A nuclear rotor with two frozen quasiparticles at spin 11: bounds from sums of squares

A rigid core with rotational constants a_k = 2, 6, 1 carries a fixed angular momentum j = (9/2, 0, 11/2). Its energy is Σ a_k (S_k − j_k)², less the constant 70.75. On the 23 states of S = 11, with [S_x, S_y] = iS_z,
H = 2 S_x² + 6 S_y² + S_z² − 18 S_x − 11 S_z.
Bound the lowest eigenvalue E.

Bounds are rounded outwards (lower ones down, upper ones up). Gaps and percentages come from the printed numbers, unless stated otherwise.

A coherent state along the unit vector n has ⟨S_x²⟩ = 115.5 n_x² + 5.5, so ⟨H⟩ = 231 n_x² + 693 n_y² + 115.5 n_z² − 198 n_x − 121 n_z + 49.5. At n = (0.53, 0, √0.7191), E ≤ −10.10. At the unrounded minimum the curvatures of ⟨H⟩/S are 28.074 and 117.97, so harmonic fluctuations would lower its −10.104 by (√117.97 − √28.074)²/4, to −17.840 (uncertified). With m the projection on the unrounded best n, the states m = 10 and 9 lie 73.0 and 141 above m = 11, and |⟨11|H|9⟩| ≈ 32.5. Mixing m ≥ 9 gives E ≤ −17.257, m ≥ 7 gives E ≤ −18.320, m ≥ 3 gives E ≤ −18.538 and m ≥ −5 gives E ≤ −18.546.

Berezin–Lieb. H is an integral over coherent-state projectors, which resolve the identity, of a function found by S_x → 12 n_x and S_x² → 12·12.5 n_x² − 6. So E is at least that function's minimum on the sphere. The function is 300 n_x² + 900 n_y² + 150 n_z² − 216 n_x − 132 n_z − 54. Adding −75 (n² − 1) and completing squares, E ≥ −54 + 75 − 108²/225 − 66²/75 ≥ −88.92.

Real squares. Adding −0.45 times the Casimir S_x² + S_y² + S_z² = 132 gives H − 59.4 = 1.55 S_x² + 5.55 S_y² + 0.55 S_z² − 18 S_x − 11 S_z. Completing each square, E ≥ 59.4 − 9²/1.55 − 5.5²/0.55 ≥ −47.86. Equality would need the sharp values S_x ≈ 5.81, S_y = 0 and S_z = 10, against ΔS_x ΔS_y ≥ |⟨S_z⟩|/2 = 5.

Complex squares are positive too, and bring in the commutators:
A = 1.46 S_x + 2.64 iS_y − 8.72, A†A = 2.1316 S_x² + 6.9696 S_y² − 25.4624 S_x − 3.8544 S_z + 76.0384,
B = 0.46 S_z − 0.56 iS_y − 4.18, B†B = 0.3136 S_y² + 0.2116 S_z² − 0.2576 S_x − 3.8456 S_z + 17.4724.
With −0.54 times the Casimir,
H − 71.28 = 1.46 S_x² + 5.46 S_y² + 0.46 S_z² − 18 S_x − 11 S_z = A†A/1.46 + B†B/0.46 + r S_y² − 8.72²/1.46 − 4.18²/0.46,
where r = 5.46 − 2.64²/1.46 − 0.56²/0.46 ≈ 0.0046 > 0. So E ≥ 71.28 − 8.72²/1.46 − 4.18²/0.46 ≥ −18.79.

Diagonalization gives E ≤ −18.54644, which is about 8.44 below the best coherent state's −10.104. Gaps are shares of that 8.44. The ground state's unrounded moments give ⟨A†A/1.46⟩ ≈ 0.047, ⟨B†B/0.46⟩ ≈ 0.18 and ⟨r S_y²⟩ ≈ 0.012. The harmonic estimate is too high by 8.4%. The best sums of squares of polynomials of degree d in the spin give these bounds, beside the (uncertified) moments of their dual solutions. Each row has its own certificate, which isn't printed, so d = 1 can beat the rounded squares above.
d | operators | E ≥ | gap | ⟨S_x²⟩ | ⟨S_y²⟩ | ⟨S_z²⟩ | ⟨S_x⟩ | ⟨S_z⟩ | time
1 | 4 | −18.77216 | 2.7% | 43.87 | 2.50 | 85.63 | 5.97 | 9.06 | 30 ms
2 | 9 | −18.54673 | 0.0034% | 43.50 | 2.56 | 85.94 | 5.96 | 9.06 | 80 ms
exact | – | −18.54645 | – | 43.50 | 2.56 | 85.94 | 5.96 | 9.06 | –

For other spins, with the linear terms multiplied by S/11, the energy, that scale and each method's gap are below. The row S = 11 uses the figures above, and the others unrounded ones.
S | E ≤ | scale | Berezin–Lieb | real squares | d = 1 | d = 2
5/2 | 4.75 | 2.16 | 833% | 291% | 19% | 0.44%
11/2 | 3.69 | 4.39 | 830% | 328% | 5.6% | 0.036%
11 | −18.54 | 8.44 | 834% | 347% | 2.7% | 0.0034%
22 | −141.92 | 16.6 | 834% | 357% | 1.3% | ≤0.01%
44 | −704.28 | 32.8 | 835% | 362% | 0.67% | ≤0.01%